Diffusion coefficient of a generalized exclusion process with up to 2 particles a site

Each site of an infinite chain holds 0 to 2 particles. Strings of adjacent sites change at these rates:
10 ⇌ 01: 1 both ways
11 ⇌ 02: 1 both ways
20 ⇌ 11: 1 both ways
21 ⇌ 12: 1 both ways
In equilibrium the sites are independent, and 0, 1, 2 have probabilities 1/7, 2/7, 4/7. Particles are conserved, so there is no gap: if nothing else is conserved, hydrodynamics predicts that a wave of small wave number k relaxes at the rate Dk². Bound the Green–Kubo coefficient D.

Bounds are rounded outwards (lower ones down, upper ones up). Percentages come from the printed bounds, and the one after “at least” is rounded down.

The density is 10/7, and the particle number's variance per site is χ = 26/49. By the Varadhan–Spohn formula, Dχ is the infimum of ΣPc(d + δG)². The sum is over the forward moves, of probability P, rate c and particle displacement d, and δG is the change in any weighted count G of local patterns. G = 0 gives Dχ ≤ (2/49) + (4/49) + (4/49) + (8/49) = 18/49, so D ≤ 9/13.

Upper bounds. Let N count a pattern, with * for any site. Scaling one count optimally removes b²/A, where b = ΣPc·d·δG and A = ΣPc·δG². For G = N(12) − N(21), the flux Pc splits by (d, δG) as (1, −1): 144/2401, (1, 0): 522/2401, (1, 1): 176/2401, (1, 2): 40/2401. The distinct gains from a pattern of up to 3 sites that contains no 0, alone or less its mirror image:
G | b | A | D ≤
N(12) | 8/343 | 456/2401 | 0.6870
N(112) | 16/2401 | 0.1726 | 0.6919
N(122) | 32/2401 | 0.1248 | 0.6897
N(12) − N(21) | 16/343 | 480/2401 | 0.6718
N(112) − N(211) | 32/2401 | 0.08677 | 0.6885
N(122) − N(221) | 64/2401 | 0.1452 | 0.6831
Together, N(12) − N(21) and N(122) − N(221) have A = [[480/2401,1472/16807], [1472/16807,17088/117649]] and b = (16/343, 64/2401). The weights −A⁻¹b = (−175/842, −49/842) remove b·A⁻¹b, and give D ≤ 0.6712.

Lower bounds. Take other reversible rates a, of either sign, on the same moves, such that forward minus backward rates in a window equal h(window less its last site) − h(window less its first). Then ΣPa·δG = 0 for every G, and Cauchy–Schwarz gives Dχ ≥ (ΣPad)²/Σ(Pa²/c).
With each rule padded to 2 sites, take a = 1 for 10→01, 4 for 11→02, 4 for 20→11, 3 for 21→12. Then h = [1] + 4[2], where brackets test a pattern. So Dχ ≥ (58/49)²/(202/49), and D ≥ 0.6405.
With each rule padded to 4 sites, take a = 7 for 0100→0010, 10 for 0101→0011, 6 for 0102→0012, 10 for 1100→1010, 13 for 1101→1011, 9 for 1102→1012, 6 for 2100→2010, 9 for 2101→2011, 5 for 2102→2012, 12 for 0110→0020, 13 for 0111→0021, 15 for 0112→0022, 11 for 1110→1020, 12 for 1111→1021, 14 for 1112→1022, 9 for 2110→2020, 10 for 2111→2021, 12 for 2112→2022, 12 for 0200→0110, 11 for 0201→0111, 9 for 0202→0112, 13 for 1200→1110, 12 for 1201→1111, 10 for 1202→1112, 15 for 2200→2110, 14 for 2201→2111, 12 for 2202→2112, 7 for 0210→0120, 9 for 0211→0121, 9 for 0212→0122, 9 for 1210→1120, 11 for 1211→1121, 11 for 1212→1122, 9 for 2210→2120, 11 for 2211→2121, 11 for 2212→2122. Then h = 7[*1*] + 3[*11] − [*12] + 12[*2*] + [*21] + 3[*22] − 3[1*1] + [1*2] + 3[11*] − 2[111] − 6[112] + [12*] + 4[121] − 2[122] + [2*1] + 3[2*2] − [21*] − 6[211] − 4[212] + 3[22*] − 2[221] − 6[222]. So Dχ ≥ (1362/343)²/(106802/2401), and D ≥ 0.6680.

Optimizing over all patterns, or all such rates, within a window:
sites | independent choices of a | D ≥ | D ≤ | seconds
2 | 2 | 0.6410 | 0.6718 | 0.01
3 | 2 | 0.6410 | 0.67089 | 0.01
4 | 8 | 0.6684 | 0.67077 | 0.1
5 | 16 | 0.6689 | 0.67075 | 0.9
6 | 54 | 0.67047 | – | 0.7

So 0.67047 ≤ D ≤ 0.67075, a width of 0.042% of the upper bound. The uncorrelated estimate G = 0 is too high by at least 3.2%. With the same rates at other densities (a on 5 sites, G on 4):
density | bound from G = 0 | D ≥ | D ≤
26/103 | 0.7708 | 0.7598 | 0.7606
14/19 | 0.6757 | 0.6484 | 0.6508
78/43 | 0.8033 | 0.7958 | 0.7963
666/343 | 0.9094 | 0.9079 | 0.9081